Free energy of the hard-core lattice gas on the bilayer honeycomb lattice

The infinite bilayer honeycomb lattice has sites A, B, C and D in each cell (x,y). The bonds are A–B, A–C, A–C(−1,0), A–C(0,−1), B–D, B–D(−1,0), B–D(0,−1), C–D and their translates, where a bare letter means cell 0. Each site holds n = 0 or 1 particles. The Boltzmann weight has a factor (1 − nᵢnⱼ) for each bond and 2^nᵢ for each site. Z sums these weights on a box of N sites with free boundaries. Bound p = lim (ln Z)/N, which is −βf per site.

Bounds are rounded outwards (lower ones down, upper ones up). Gaps and percentages come from the printed numbers.

Give the states 0, 1 independent probabilities (1/3, 2/3) on A and D; (1, 0) on B and C, which breaks no exclusion. By Gibbs–Bogoliubov, p is at least any state's entropy plus its mean log weight, here 0.3183 + (1/3) ln 2, so p ≥ 0.5493.

Order the sites by y, then x, then letter, and write the weight as a product of one factor W per site, which depends on that site and on a few earlier ones, its shield. Summing over the last site turns its W into a number R(shield), and so on backwards, so each site multiplies Z by between min R and max R. Moving a positive factor from some sites in one W to their translates in another leaves p unchanged, and can make R more even. Each site is numbered 0, and its shield 1, 2, … is the first k of its list, but always includes those before the semicolon, with which it interacts.
A: C(−1,0), C(0,−1); D(−1,0), D(0,−1), C(1,−1), D(1,−1), C(2,−1), D(2,−1), C(3,−1), C(−2,0)
B: A, D(−1,0), D(0,−1); D(1,−1), C(1,−1), D(2,−1), C(−1,0), C(2,−1), D(3,−1), D(−2,0)
C: A; B, C(1,−1), D(1,−1), C(−1,0), C(2,−1), D(−1,0), D(2,−1), C(3,−1), C(−2,0)
D: C, B; D(1,−1), C(1,−1), D(−1,0), D(2,−1), C(−1,0), C(2,−1), D(3,−1), D(−2,0)
States that break an exclusion within the shield cannot occur, and are left out.

With nothing moved, only the sites that interact with site 0 matter.
A: W = (1 − n₀n₁)(1 − n₀n₂) · 2^n₀, so R(00) = 1 + 2 = 3, R(01) = R(10) = R(11) = 1.
B: W = (1 − n₀n₁)(1 − n₀n₂)(1 − n₀n₃) · 2^n₀, so R(000) = 1 + 2 = 3, and otherwise R = 1.
C: W = (1 − n₀n₁) · 2^n₀, so R(0) = 1 + 2 = 3, R(1) = 1.
D: W = (1 − n₀n₁)(1 − n₀n₂) · 2^n₀, so R(00) = 1 + 2 = 3, R(01) = R(10) = R(11) = 1.
Hence 1 × 1 × 1 × 1 ≤ e^(4p) ≤ 3 × 3 × 3 × 3, and 0.000 ≤ p ≤ 1.099.

At k = 1, move factors from 1 of A to 0 of C; 2 of A to 0 of C; 1 of B to 0 of A; 2 of B to 0 of D; 3 of B to 0 of D; 1 of C to 0 of A; 2 of D to 0 of B and 1 of D to 0 of C.
A: W = (1 − n₀n₁)(1 − n₀n₂) · 2^n₀ · (4/3)^(−n₀ + n₁ + n₂) · (4/7)^n₀, so R(00) = 1 + 6/7 = 13/7, R(01) = R(10) = 4/3, R(11) = 16/9.
B: W = (1 − n₀n₁)(1 − n₀n₂)(1 − n₀n₃) · 2^n₀ · (4/3)^(n₁ + n₂ + n₃) · (7/10)^n₀, so R(000) = 1 + 7/5 = 12/5, R(001) = R(010) = R(100) = 4/3, R(011) = R(101) = R(110) = 16/9, R(111) = 64/27.
C: W = (1 − n₀n₁) · 2^n₀ · (3/4)^(2n₀) · (7/4)^n₁ · (7/10)^n₀, so R(0) = 1 + 63/80 = 143/80, R(1) = 7/4.
D: W = (1 − n₀n₁)(1 − n₀n₂) · 2^n₀ · (3/4)^(2n₀) · (10/7)^(n₁ + n₂), so R(00) = 1 + 9/8 = 17/8, R(01) = R(10) = 10/7, R(11) = 100/49.
Hence 4/3 × 4/3 × 7/4 × 10/7 ≤ e^(4p) ≤ 13/7 × 12/5 × 143/80 × 17/8, and 0.372 ≤ p ≤ 0.708.

At k = 2, move factors from 1 of A to 0 of C; 2 of A to 0 of C; 1 of B to 0 of A; 1 of C to 0 of A; 2 of C to 0 of B; 2 of D to 0 of B; 1 of D to 0 of C and 1,2 of D to 0,2 of C.
A: W = (1 − n₀n₁)(1 − n₀n₂) · (4/3)^(−n₀ + n₁ + n₂), so R(00) = 1 + 3/4 = 7/4, R(01) = R(10) = 4/3, R(11) = 16/9.
B: W = (1 − n₀n₁)(1 − n₀n₂)(1 − n₀n₃) · 2^(n₀ + n₁) · (3/2)^n₀ · (1/3)^n₀, so R(001) = R(010) = R(011) = 1, and otherwise R = 2.
C: With the exclusion already obeyed on 1–2, W = (1 − n₀n₁) · 2^n₀ · (3/4)^(2n₀ − n₁) · (2/3)^n₂ · (1/3)^(n₀ − n₀n₂), so R(00) = 1 + 3/8 = 11/8, R(01) = 2/3 + 3/4 = 17/12, R(10) = 4/3.
D: W = (1 − n₀n₁)(1 − n₀n₂) · 2^n₀ · 3^(n₁ − n₁n₂ + n₂), and R = 1 + 2 = 3 always.
Hence 4/3 × 1 × 4/3 × 3 ≤ e^(4p) ≤ 16/9 × 2 × 17/12 × 3, and 0.418 ≤ p ≤ 0.679.

Next, arbitrary moved factors are optimized for each side separately, the lower one by a local search. The upper bound is then the Markov entropy decomposition, which replaces the entropy per site by that of a site given its shield. Gaps are relative to Δ ≈ 0.582, the midpoint of the best bounds.
k | shield states | p ≥ | p ≤ | gap/Δ | time
1 | 18 | 0.556 | 0.694 | 24% | 0.2 s
2 | 19 | 0.556 | 0.667 | 19% | 0.3 s
3 | 28 | 0.556 | 0.619 | 11% | 0.3 s
4 | 46 | 0.568 | 0.606 | 6.5% | 0.3 s
6 | 141 | 0.573 | 0.591 | 3.1% | 0.3 s
8 | 324 | 0.5781 | 0.5863 | 1.4% | 0.5 s
10 | 1,296 | 0.5790 | 0.5850 | 1.0% | 6 s

The Bethe approximation, 0.5691, lies 1.7% of Δ below the best lower bound. At k = 8, the upper bound is 1.099 with nothing moved, 0.6932 with one-site factors, 0.6062 with pairs, 0.5874 with triples and 0.5863 with four-site factors, as with all factors.

The local distribution that attains the k = 10 upper bound has, uncertified, ⟨nᵢ⟩ = 0.292, against 0.333 in the product state. With the weight 2^(nᵢ) changed to w^(nᵢ), the bounds on p are these.
w | product state ≥ | k = 8 ≥ | k = 8 ≤
5/4 | 0.405 | 0.4572 | 0.4597
3/2 | 0.458 | 0.5021 | 0.5062
5/3 | 0.490 | 0.5292 | 0.5345
2 | 0.549 | 0.5781 | 0.5863
5/2 | 0.626 | 0.644 | 0.655
3 | 0.693 | 0.704 | 0.715
5 | 0.895 | 0.8968 | 0.9041